An acceptor in a spherical valence band without spin–orbit coupling in an exchange field

The Luttinger parameters are γ₁ = 1 and γ₂ = γ₃ = −0.1. With spin-1 matrices J, in effective atomic units, H = 0.3p² + 0.3(p·J)² − 0.05J_z − 1/r. Enclose E, the lowest level with F_z = L_z + J_z = 1 and even parity, in the 3D continuum.

Bounds are rounded outwards (lower ones down, upper ones up). Gaps and percentages come from the printed numbers.

The bands' inverse masses are 1.2 and 0.6. At p = 0 the states J_z = 1, 0, −1 have energies −0.05, 0 and 0.05, so the lowest edge is E₀ = −0.05. The kinetic energy is ½p·Gp for a 9×9 matrix G, whose symmetric choice has eigenvalues 0, 0.9 (×5) and 1.5 (×3). The momenta commute, so 0.3iε_abc J_c can be added to G_ab for free, which makes them 0.6 (×6) and 1.8 (×3).

The kinetic energy is at least 0.3p², and the sector's lowest Coulomb level has n = 1, so E ≥ −1/(2·0.6·1²) − 0.05 ≥ −0.8834. From above, the trial function e^(−λr) with nℓ, m, spin = 1s, 0, 1 has ⟨H⟩ = 0.5λ² − λ − 0.05, and λ = 1 gives E ≤ −0.55.

To prove E ≥ ε, show that H − ε has no negative eigenvalue. For a share t of the kinetic energy, write H − ε = [t(p² + λ²)/2 − 1/r] + W. The bracket is diagonal in the Sturmians, which are Coulomb functions with the common exponent λ and ⟨1/r⟩ = 1. Its entries are tλn − 1, with n = radial nodes + ℓ + 1, so only the first few are negative. W is a sum of squares ‖Xψ‖². Projecting each Xψ on a few Sturmians can only lower it, and leaves a finite matrix (Bazley–Fox).

Take t = 0.59, λ = 1.4 and ε = −0.6283, so that W = ½p·(G − 0.59)p + diag(0.0001, 0.0501, 0.1001). Drop the last term, which is positive. Let c₁ to c₁₀ be ψ's coefficients on (nℓ, m, spin) = (1s, 0, 1), (2s, 0, 1), (3s, 0, 1), (3d, 2, −1), (3d, 1, 0), (3d, 0, 1), (4s, 0, 1), (4d, 2, −1), (4d, 1, 0), (4d, 0, 1). The bracket is nonnegative on all others, and on these it gives
  −0.174c₁² + 0.652c₂² + 1.478c₃² + 1.478c₄² + 1.478c₅² + 1.478c₆² + 2.304c₇² + 2.304c₈² + 2.304c₉² + 2.304c₁₀².
Projected on n ≤ 3, the term in p·(G − t)p adds
  0.2583(c₁ + (√2/3)c₂ − (√3/3)c₃ − (40/41)c₄ + (20√2/41)c₅ − (20√6/123)c₆ − (1/3)c₇ − (20√6/123)c₈ + (20√3/123)c₉ − (20/123)c₁₀)²
  + 0.2870(c₂ − (√2/2)c₇ − (20√3/41)c₈ + (10√6/41)c₉ − (10√2/41)c₁₀)²
  + 0.2665(c₄ + 0.6522c₅ − 1.148c₆ + (√6/6)c₈ + 0.2663c₉ − 0.4689c₁₀)²
  + 0.02409(c₅ − (20√3/41)c₆ + (√6/6)c₉ − (10√2/41)c₁₀)²
  + 0.01864(c₆ + (√6/6)c₁₀)²
  + 0.2221(c₈ + 0.6522c₉ − 1.148c₁₀)²
  + 0.02007(c₉ − (20√3/41)c₁₀)²
  + 0.01554(c₁₀)².
The sum has the diagonal 0.0843, 0.996, 1.56, 1.99, 1.74, 1.91, 2.48, 2.82, 2.56, 2.73. Eliminating c₁₀ down to c₁ gives the pivots 2.73, 2.53, 2.80, 2.45, 1.89, 1.69, 1.95, 1.54, 0.918, 0.0091. With no negative pivots, E ≥ −0.6283.

Now every square is projected on n ≤ N + 1 and ℓ ≤ max ℓ + 1. The upper bound is Rayleigh–Ritz's on n ≤ N, with its own λ, and both are checked in interval arithmetic.
N | max ℓ | functions | λ | t | lower | upper | gap/binding | seconds, given λ
1 | 0 | 1 | 1.4 | 0.59 | −0.636 | −0.550 | 0.16 | 0.07
2 | 1 | 2 | 1.4 | 0.57 | −0.618 | −0.550 | 0.12 | 0.09
3 | 2 | 6 | 1.4 | 0.56 | −0.6060 | −0.5931 | 0.024 | 0.1
5 | 4 | 17 | 1.4 | 0.56 | −0.5996 | −0.59573 | 0.0071 | 0.1
7 | 5 | 31 | 1.4 | 0.55 | −0.5979 | −0.59613 | 0.0032 | 0.09
10 | 6 | 64 | 1.4 | 0.55 | −0.59693 | −0.596232 | 0.0013 | 0.1
14 | 7 | 104 | 1.4 | 0.55 | −0.59654 | −0.596256 | 5.2e-4 | 0.2
20 | 8 | 200 | 1.4 | 0.55 | −0.59637 | −0.596261 | 2.0e-4 | 0.3
28 | 10 | 358 | 1.4 | 0.55 | −0.596305 | −0.596262 | 7.9e-5 | 0.6
40 | 13 | 634 | 1.4 | 0.55 | −0.596278 | −0.596262 | 2.9e-5 | 2
The binding energy obeys 0.546262 ≤ E₀ − E ≤ 0.546278, and relative gaps use its lower end. The earlier lower bounds fall short of the best upper one by 53% (heaviest mass) and 5.9% (the worked projection).

Keeping only the lowest angular momenta, at N = 20 and the same λ, with t searched afresh:
max ℓ | its weight in ψ at N = 40 (uncertified) | lower | upper
0 | 0.9574 | −0.6017 | −0.549
2 | 0.0425 | −0.59637 | −0.596261
4 | 2.1e-9 | −0.59637 | −0.596261
6 | <1e-12 | −0.59637 | −0.596261

The best Ritz function's moments (uncertified), with the first trial's in brackets, are ⟨1/r⟩ ≈ 1.10 (1.00), ⟨r⟩ ≈ 1.38 (1.50), ⟨p²⟩ ≈ 1.33 (1.00), ⟨J_z⟩ ≈ 0.938 (1.00) and ⟨J_z²⟩ ≈ 0.987 (1.00).

Other levels, bounded the same way:
sector | level | lower | upper | level − E ≥ | ≤
F_z = 0, even | 1 | −0.54980 | −0.54975 | 0.04646 | 0.04653
F_z = 1, odd | 1 | −0.18060 | −0.18059 | 0.41566 | 0.41569
F_z = 0, odd | 1 | −0.22026 | −0.22025 | 0.37600 | 0.37603

The sector's lowest level of H + gJ_z is concave in g, and its slope is the mean ⟨J_z⟩. So the chords between lower bounds at ±g and E ≤ −0.596262 enclose that mean.
g | lower at g | lower at −g | mean ≥ | ≤
0.01 | −0.586911 | −0.605668 | 0.9351 | 0.9406
0.002 | −0.594403 | −0.598155 | 0.929 | 0.947
0.0002 | −0.596091 | −0.596465 | 0.85 | 1.02